Ground-state bootstrap of an anharmonic well in a magnetic field

A spinless particle of unit mass and charge moves in ℝ², with ħ = 1, in a uniform field B = 4 across the plane. H = ½(p − A)² + V, with A = ½B(−y, x) and
  V = 0.5(x² − 2)² + 2(y − x²)².
Bound the ground energy E₀ on both sides.

Bounds, including those on trial energies, are rounded outwards (lower ones down, upper ones up). Widths, growth factors and percentages come from the printed numbers, and keep two significant digits.

Expanded,
  H = 0.5p_x² + 0.5p_y² − 2xp_y + 2yp_x + 2.5x⁴ − 4x²y + 4y² + 2.
Means are averaged over the symmetry x → −x with complex conjugation. The equations of motion are
  i[H, x] = p_x + 2y
  i[H, y] = p_y − 2x
  i[H, p_x] = 2p_y − 10x³ + 8xy
  i[H, p_y] = −2p_x + 4x² − 8y
and stationarity gives
  O = x: ⟨p_x⟩ + 2⟨y⟩ = 0
  O = p_y: −2⟨p_x⟩ + 4⟨x²⟩ − 8⟨y⟩ = 0
  O = xy: ⟨xp_y⟩ + ⟨yp_x⟩ − 2⟨x²⟩ + 2⟨y²⟩ = 0
  O = xp_x: ⟨p_x²⟩ + 2⟨xp_y⟩ + 2⟨yp_x⟩ − 10⟨x⁴⟩ + 8⟨x²y⟩ = 0
  O = yp_y: ⟨p_y²⟩ − 2⟨xp_y⟩ − 2⟨yp_x⟩ + 4⟨x²y⟩ − 8⟨y²⟩ = 0
No operator lowers the ground energy, so ⟨O†[H, O]⟩ ≥ 0:
  O = x − iy: −⟨xp_y⟩ + ⟨yp_x⟩ + 2⟨x²⟩ + 2⟨y²⟩ + 1 ≥ 0
  O = p_x + ip_y: −2⟨p_x²⟩ − 2⟨p_y²⟩ + 10⟨x³p_y⟩ + 4⟨x²p_x⟩ − 8⟨xyp_y⟩ − 8⟨yp_x⟩ + 15⟨x²⟩ − 4⟨y⟩ + 4 ≥ 0
  O = p_x − ip_y: 2⟨p_x²⟩ + 2⟨p_y²⟩ − 10⟨x³p_y⟩ − 4⟨x²p_x⟩ + 8⟨xyp_y⟩ + 8⟨yp_x⟩ + 15⟨x²⟩ − 4⟨y⟩ + 4 ≥ 0
  O = p_x − ix: −⟨p_x²⟩ + 2⟨xp_y⟩ − 2⟨yp_x⟩ − 10⟨x⁴⟩ + 8⟨x²y⟩ + 15⟨x²⟩ − 4⟨y⟩ + 0.5 ≥ 0
  O = p_y − iy: −⟨p_y²⟩ + 2⟨xp_y⟩ − 2⟨yp_x⟩ + 4⟨x²y⟩ − 8⟨y²⟩ + 4.5 ≥ 0
Products of x and p are Weyl-ordered.

The lowest Landau level and V ≥ 0 give E₀ ≥ 2. With mixed moments, H equals 2.1 + v†Gv, where the positive pivots of G's Gaussian elimination show that it is a sum of squares:
  v = (ip_y, p_x, y, x², ix, 1), G = [0.5, 0.44, 1.34, −0.465, −1, 0; 0.44, 0.5, 1, 0, −0.908, 0; 1.34, 1, 4, −2, −2.64, 0; −0.465, 0, −2, 2.5, 0.829, −1.01; −1, −0.908, −2.64, 0.829, 2.02, 0; 0, 0, 0, −1.01, 0, 2.148], pivots ≈ 0.50, 0.11, 0.12, 0.50, 0.013, 0.090
So E₀ ≥ 2.1.

By themselves, squares O†O with O above weight 2 add nothing, since their leading terms can't cancel. They count in the rows that impose both ⟨O†O⟩ ≥ 0 and ⟨O†[H, O]⟩ ≥ 0. The weights are 1 for x and 2 for y and each momentum. The table has the least and greatest ⟨H⟩ that the constraints allow, for all O up to a weight, from exactly checked semidefinite duals. The width between them is relative to E₀ − min V ≈ 3.83.

constraints | free moments | lower | upper | width | seconds
squares only | 11 | 2.24 | none | — | 0.01
both, weight 2 | 5 | 2.24 | 4.32 | 0.54 | 0.03
both, weight 3 | 11 | 3.72 | 4.17 | 0.12 | 0.05
both, weight 4 | 19 | 3.8255 | 3.875 | 0.013 | 0.1
both, weight 5 | 34 | 3.82783 | 3.847 | 0.0050 | 0.3
both, weight 6 | 46 | 3.8282163 | 3.828247 | 8.0×10⁻⁶ | 2
both, weight 7 | 74 | 3.82821825 | 3.82821843 | 4.7×10⁻⁸ | 6

A trial state with 46 oscillator states a mode gives E₀ ≤ 3.828294. With constraints left out at weight 4, each bound's distance from the opposite end of the best interval, [3.82821825, 3.82821843], grows by the factor in brackets:

restriction | lower | upper
momenta appear in no product | 3.40 (×160) | 4.25 (×9.0)
no product of two momenta | 3.789 (×14) | 3.95 (×2.6)
no O above weight 2 mixes variables | 3.70 (×47) | 4.09 (×5.6)
⟨O†[H, O]⟩ ≥ 0 only to weight 3, stationarity kept | 3.72 (×40) | 4.17 (×7.3)
⟨O†O⟩ only to weight 3 | 3.790 (×14) | 3.908 (×1.7)

With ⟨H⟩ at most the trial state's energy, the constraints bound other means, beside uncertified values.

mean of | certified at weight 4 | an optimum with squares only
L = xp_y − yp_x | [3.92, 4.58] | 11.42
x² + y² | [2.30, 2.62] | 6.15
y | [0.94, 1.06] | 2.01
x² − y² | [−0.501, −0.413] | −2.14
(x² + y²)² | [10.0, 11.8] | not fixed

The trial states (x + iy)ᵐ exp(−(x² + y²)/4v) have energies
  m = 0: 0.25/v + 2 + 4v + 7.5v² ≤ 4.347 at v = 0.19
  m = 1: 0.5/v + 8v + 22.5v² ≤ 4.947 at v = 0.18
At B = 0, weight 4 and a trial state put the ground energy in [2.9231, 2.9272], so the diamagnetic shift is in [0.90101, 0.90512]. Keeping the zero-field state adds B²⟨x² + y²⟩/8 ≈ 3.27, which is 260% above the shift's upper bound. In other fields, at weight 4:

B | E₀ | ⟨xp_y − yp_x⟩
2 | [3.209, 3.263] | [1.12, 1.58]
6 | [4.515, 4.616] | [6.7, 9.5]
8 | [5.27, 5.42] | [10.8, 14.4]